Weighted cluster bounds for the t–J model on a chain with four-rings and five sites per cell at n = 7/10

Spin-½ electrons move on an infinite one-dimensional lattice with sites A, B, C, D and E in each cell, and the operators c are projected so that no site is doubly occupied. Each cell's bonds, with the far end's cell offset in brackets, are of three types:
  α: A–B, A–D, A–E
  β: B–C, C–D, C–E
  γ: A–A(1)
Coordination numbers are 5 for A, 2 for B, D and E, and 3 for C.

  H = Σ_bonds [−t T_ij + J(S_i·S_j − (1/4) n_i n_j)],

with T_ij = Σ_σ (c†_iσ c_jσ + h.c.), n_i = n_i↑ + n_i↓ and S_i the spin at i. Here t = 1 and J = 1.5. There are n = 7/10 electrons per site, or 7/2 per cell, and e is the ground-state energy per site. How well do clusters of 2 to 10 sites bound e from below?

Bounds are rounded outwards (lower ones down, upper ones up), and levels are rounded down unless marked “about”. Gaps and percentages come from the printed numbers.

Single bonds. Sharing each site's terms equally among its bonds writes H − μ Σ n_i, with μ = −1.4, as a sum of two-site operators h.
  α, 3 per cell (1 = A, 2 = B): h = −T_12 + 1.5 S_1·S_2 − 0.375 n_1 n_2 + 0.28 n_1 + 0.7 n_2. With N = 0 to 2 electrons the lowest levels are 0, −0.5319 and −0.52.
  β, 3 per cell (1 = B, 2 = C): h = −T_12 + 1.5 S_1·S_2 − 0.375 n_1 n_2 + 0.7 n_1 + (7/15) n_2. The levels are 0, −0.4235 and −1/3.
  γ, 1 per cell (1 = A, 2 = A): h = −T_12 + 1.5 S_1·S_2 − 0.375 n_1 n_2 + 0.28(n_1 + n_2). The levels are 0, −0.72 and −0.94.
A cell has ⟨Σ n_i⟩ = 3.5, so e ≥ [3 × (−0.5319) + 3 × (−0.4235) − 0.94 − 1.4 × 3.5]/5 ≥ −1.7413.

Upper bounds come from trial states. Uncorrelated sites, filled at random, have energy −0.25725. A Fermi sea with one fixed spin direction on each site in a doubled cell (a net spin of 0.05 per site, densities that differ by up to 0.82 on equivalent sites) gives e ≤ −0.8307. Matrix-product states of bond dimension 16, 40 and 100 give e ≤ −1.1217, −1.1245 and −1.1247. Large domains of trial states with densities 2/5 and 1 give e ≤ −1.1372. A gap is the distance from a lower bound to −1.1372, relative to the energy −0.25725 + 1.1372 ≈ 0.8800 gained over the uncorrelated sites.

Anderson's clusters. Averaging a ground state over the lattice's symmetries keeps its energy and gives equivalent terms equal means. The equivalent sites are B ~ D ~ E. So if a cluster operator h has the same total coefficient, for each type of term, as one cell of H − μ Σ n_i, then 5e − 3.5μ = ⟨h⟩, which is at least the lowest level λ of h over all sectors of particle number and Sᶻ. Each bound has its own best μ, and a cluster's means refer to a mixture of the lowest states of h with the right density. Several clusters (I, II, …) may share h, and then their λ add. In equal sharing, each of them counts once for every symmetric copy that it has per cell. The table gives the lower bound on e when each total is shared equally, and when the shares are optimized. Sites are named by position, so B1 is site B of cell 1.
row | sites | shape | bonds | largest sector | equal weights | optimized | gap | seconds
(a) | A0 B0 C0; A0 B0 A1 | path; path | 1α 1β; 1α 1γ | 6 | −1.6862 | −1.6364 | 57% | 0.1
(b) | A0 B0 C0 A1 | path | 1α 1β 1γ | 12 | −1.5152 | −1.5145 | 43% | <0.1
(c) | A0 B0 C0 D0 A1 | 4-ring, one dangling site | 2α 2β 1γ | 30 | −1.3162 | −1.3111 | 20% | <0.1
(d) | A0 B0 C0 D0 E0 A1 | three 4-rings, one dangling site | 3α 3β 1γ | 90 | −1.1876 | −1.1787 | 4.7% | 0.1
(e) | A0 B0 C0 D0 E0 A1 B1 | three 4-rings, two dangling sites | 4α 3β 1γ | 210 | −1.2256 | −1.1758 | 4.4% | 0.3
(f) | A0 A1 B1 C1 D1 E1 A2 | three 4-rings, two dangling sites | 3α 3β 2γ | 210 | −1.1573 | −1.1516 | 1.6% | 0.2
(g) | A0 B0 C0 D0 E0 A1 B1 C1 | three 4-rings, three dangling sites | 4α 4β 1γ | 560 | −1.2536 | −1.1756 | 4.4% | 0.7
(h) | A0 B0 A1 B1 C1 D1 E1 A2 | three 4-rings, three dangling sites | 4α 3β 2γ | 560 | −1.2091 | −1.1516 | 1.6% | 0.9
(i) | A0 B0 C0 D0 E0 A1 B1 C1 D1 | four 4-rings | 5α 5β 1γ | 1680 | −1.2224 | −1.1740 | 4.2% | 1
(j) | A0 B0 C0 A1 B1 C1 D1 E1 A2 | three 4-rings, four dangling sites | 4α 4β 2γ | 1680 | −1.2470 | −1.1515 | 1.6% | 2
(k) | A0 B0 C0 D0 E0 A1 B1 C1 D1 E1 | six 4-rings | 6α 6β 1γ | 4200 | −1.1682 | −1.1682 | 3.5% | 1
With equal weights (e), (g), (h), (i), (j) and (k) each lose to some smaller cluster. Optimized, (f) with 7 sites beats every equal-weight row. At equal size, optimized (j) beats (i) despite having fewer bonds.

Number the sites as listed, from 1. Row (a) has bonds α 12, β 23 in I and α 12, γ 13 in II. Its optimized weights, at μ = 0.14, round to
  h on I = −1.34 T_12 − 3 T_23 + 3.66 S_1·S_2 + 4.5 S_2·S_3 − 0.11 n_1 n_2 − 1.125 n_2 n_3 − 0.31 n_1 + 0.37 n_2 − 0.14 n_3.
  h on II = −1.66 T_12 − T_13 + 0.84 S_1·S_2 + 1.5 S_1·S_3 − 1.015 n_1 n_2 − 0.375 n_1 n_3 + 0.19 n_1 − 0.02 n_3 − 0.79 n_2.
With 0, 1, 2, … electrons the lowest levels are about 0.00, −3.20, −5.425, −5.427 on I; 0.00, −2.21, −3.246, −3.246 on II. The proved minima give e ≥ [−5.4272 − 3.2465 + 0.14 × 3.5]/5 ≥ −1.6368. A separate certificate, not shown, has less rounded coefficients, and its own minima over all particle numbers give −1.6364.

Row (c) has bonds α 12 14, β 23 34, γ 15. Its optimized weights, at μ = −0.51, round to
  h = −3(T_12 + T_14)/2 − 3(T_23 + T_34)/2 − T_15 + 4.5(S_1·S_2 + S_1·S_4)/2 + 4.5(S_2·S_3 + S_3·S_4)/2 + 1.5 S_1·S_5 − 1.125(n_1 n_2 + n_1 n_4)/2 − 1.125(n_2 n_3 + n_3 n_4)/2 − 0.375 n_1 n_5 + 0.45 n_1 + 0.06 n_5 + 1.53(n_2 + n_4)/2 + 0.51 n_3.
The levels are about 0.00, −2.49, −4.51, −4.772, −4.769, −4.768. The proved minimum gives e ≥ [−4.7718 − 0.51 × 3.5]/5 ≥ −1.3114. A separate certificate with less rounded coefficients gives −1.3111.

Row (d) has bonds α 12 14 15, β 23 34 35, γ 16. Its optimized weights, at μ = −0.544, round to
  h = −3(T_12 + T_14 + T_15)/3 − 3(T_23 + T_34 + T_35)/3 − T_16 + 4.5(S_1·S_2 + S_1·S_4 + S_1·S_5)/3 + 4.5(S_2·S_3 + S_3·S_4 + S_3·S_5)/3 + 1.5 S_1·S_6 − 1.125(n_1 n_2 + n_1 n_4 + n_1 n_5)/3 − 1.125(n_2 n_3 + n_3 n_4 + n_3 n_5)/3 − 0.375 n_1 n_6 + 0.397 n_1 + 0.147 n_6 + 1.632(n_2 + n_4 + n_5)/3 + 0.544 n_3.
The levels are about 0.00, −2.08, −3.79, −3.989, −3.989, −3.93, −3.989. The proved minimum gives e ≥ [−3.9895 − 0.544 × 3.5]/5 = −1.1787.

Row (f) has bonds α 23 25 26, β 34 45 46, γ 12 27. In its certificate, at μ = −0.573, h is the sum over rows of the coefficient times the average of the operators.
operators | equal share | mean at equal shares (uncertified) | optimized coefficient, rounded
n_i on A, total 0.573:
  n_1, n_7 | 2/3 | 0.21 | 0.28
  n_2 | 1/3 | 0.82 | 0.293
The terms that leave no choice add −3(T_23 + T_25 + T_26)/3 − 3(T_34 + T_45 + T_46)/3 − (T_12 + T_27)/2 + 4.5(S_2·S_3 + S_2·S_5 + S_2·S_6)/3 − 1.125(n_2 n_3 + n_2 n_5 + n_2 n_6)/3 + 4.5(S_3·S_4 + S_4·S_5 + S_4·S_6)/3 − 1.125(n_3 n_4 + n_4 n_5 + n_4 n_6)/3 + 1.5(S_1·S_2 + S_2·S_7)/2 − 0.375(n_1 n_2 + n_2 n_7)/2 + 1.719(n_3 + n_5 + n_6)/3 + 0.573 n_4.
The levels are about 0.00, −2.02, −3.68, −3.752, −3.752, −3.68, −3.70, −3.753. The proved minimum gives e ≥ [−3.7527 − 0.573 × 3.5]/5 ≥ −1.1517. A separate certificate with less rounded coefficients gives −1.1516. Equal weights let ⟨n_2⟩ exceed ⟨n_1⟩ by 0.61, and the optimum brings both to about 0.78.

Reweighting (f) gains 0.0057, or 28% of its gap at equal weights.

The gap 0.0144 of (f) splits among the terms of H by the difference of their uncertified means:
term | coefficient per site | mean in the bound | in the best trial state | part of the gap
T_ij on α bonds | −0.6 | 0.28100 | 0.28712 | −0.00367
T_ij on β bonds | −0.6 | 0.31404 | 0.30012 | 0.00835
T_ij on γ bonds | −0.2 | 0.20609 | 0.12245 | 0.01673
S_i·S_j on α bonds | 0.9 | −0.22489 | −0.23630 | −0.01027
n_i n_j on α bonds | −0.225 | 0.55516 | 0.56164 | −0.00146
S_i·S_j on β bonds | 0.9 | −0.23910 | −0.24021 | −0.00100
n_i n_j on β bonds | −0.225 | 0.53617 | 0.54347 | −0.00164
S_i·S_j on γ bonds | 0.3 | −0.14276 | −0.11553 | 0.00817
n_i n_j on γ bonds | −0.075 | 0.63181 | 0.64345 | −0.00087
These approximate parts add up to 0.01434.

Result: −1.1515 ≤ e ≤ −1.1372, a gap of 1.6%. The lower bound comes from row (j), by a separate certificate that is not shown. The best single-domain mean-field energy found, −0.8307, is too high by 0.3065 to 0.3208.